Bounds from concavity in the attractive Hubbard model on the chain of edge-sharing hexagons at n = 1

Spin-½ electrons move on an infinite one-dimensional lattice with sites A, B, C and D in each cell. Each cell's bonds, with the far end's cell offset in brackets, are of two types:
  α (legs): A–B, C–D, B–A(1), D–C(1), with t = 1
  β (rungs): A–C, with t = 0.5
Coordination numbers are 3 for A and C, and 2 for B and D.

  H = −Σ_bonds t T_ij + Σ_sites (U/2) q_i²,

with T_ij = Σ_σ (c†_iσ c_jσ + h.c.) and q_i = n_i − 1. Here U = −1. There is n = 1 electron per site, and e is the ground-state energy per site. Let x = 0.5 be the hopping on the β bonds. What do energy bounds at other values of x prove about w = ⟨∂H/∂x⟩ per site, in any ground state at x = 0.5?

Bounds on e and w are rounded outwards (lower ones down, upper ones up). Gaps come from the printed numbers.

Here w = −0.25⟨T_ij on β bonds⟩, averaged over equivalent terms. The ground state at x = 0.5 is a trial state at any other x, so e(x) ≤ e(0.5) + (x − 0.5)w. A lower bound at a larger x therefore limits w from below, and one at a smaller x from above.

Lower bounds come from Anderson's argument. In a symmetry-averaged state equivalent terms have equal means, so one cell of H has the same mean as any cluster operator h with the same total coefficient for each type of term. That mean is at least the lowest level of h over all particle numbers. The equivalent sites are A ~ C and B ~ D. The coefficients are optimized on the sites B0 A1 B1 C1, and then on A0 B0 C0 D0 A1 B1 C1 D1, there with T_ij and S_i·S_j allowed on further pairs (S_i the spin at i), in 6 s a point. Sites are named by position, so B1 is site B of cell 1. Upper bounds are from matrix-product states of bond dimension up to 56. The gap between the two is given relative to the energy that the upper bound gains over uncorrelated sites, filled at random so as to minimize just the on-site terms.

At x = 0.5, with sites numbered from 1 as listed, the coefficients on four sites round to
  h = −4(T_12 + T_23)/2 − 0.5 T_24 − 1.01 q_2² + 0.01 q_4² − (q_1² + q_3²)/2.
With 0, 1, 2, … electrons the lowest levels are about −2.00, −4.14, −6.925, −6.927, −6.925, −6.927, −6.925, −4.14, −2.00. The proved minimum gives e ≥ −6.9271/4 ≥ −1.732.

At x = 1, the coefficients on four sites round to
  h = −4(T_12 + T_23)/2 − T_24 − 1.04 q_2² + 0.04 q_4² − (q_1² + q_3²)/2.
The levels are about −2.00, −4.28, −7.188, −7.192, −7.188, −7.192, −7.188, −4.28, −2.00. The proved minimum gives e ≥ −7.1916/4 ≥ −1.798.

The table's other lower bounds, including all those on 8 sites, come from separate certificates that are not shown. Unless stated otherwise, what follows uses the better lower bound in each row.
x | lower bound, 4 sites | lower bound, 8 sites | upper bound | uncorrelated sites | gap
0 | −1.709 | −1.681 | – | – | –
0.125 | −1.711 | −1.683 | – | – | –
0.25 | −1.715 | −1.687 | −1.536 | −0.500 | 15%
0.375 | −1.722 | −1.693 | – | – | –
0.5 | −1.732 | −1.703 | −1.570 | −0.500 | 12%
0.75 | −1.760 | −1.729 | – | – | –
1 | −1.798 | −1.766 | −1.666 | −0.500 | 8.6%
1.5 | −1.902 | −1.868 | – | – | –
2 | −2.038 | −2.002 | – | – | –

The chords from x = 0.5 are:
  to 0: w ≤ (−1.570 + 1.681)/0.5 ≤ 0.222
  to 0.125: w ≤ (−1.570 + 1.683)/0.375 ≤ 0.302
  to 0.25: w ≤ (−1.570 + 1.687)/0.25 ≤ 0.468
  to 0.375: w ≤ (−1.570 + 1.693)/0.125 ≤ 0.984
  to 0.75: w ≥ (−1.729 + 1.570)/0.25 ≥ −0.636
  to 1: w ≥ (−1.766 + 1.570)/0.5 ≥ −0.392
  to 1.5: w ≥ (−1.868 + 1.570) ≥ −0.298
  to 2: w ≥ (−2.002 + 1.570)/1.5 ≥ −0.288
So −0.288 ≤ w ≤ 0.222, from x = 2 and 0. The trial state has −0.154 (uncertified). With four sites the range is −0.312 to 0.278. The short chord to 0.75 is not the best, and over so small a step the gap 0.133 amounts to 0.53 in w.

At x = 0.25 the best chords go to 1.5 and 0: w ≥ (−1.868 + 1.536)/1.25 ≥ −0.266 and w ≤ (−1.536 + 1.681)/0.25 ≤ 0.580, against −0.114 in the trial state.
At x = 1 the best chords go to 2 and 0: w ≥ (−2.002 + 1.666) ≥ −0.336 and w ≤ (−1.666 + 1.681) ≤ 0.015, against −0.226 in the trial state.
These two ranges overlap, so they do not prove that w changes at all. Concavity also fills in the table: e(0.625) is at least the average of −1.703 and −1.729, so at least −1.716, and at most −1.570 + 0.125 × (0.222) ≤ −1.542.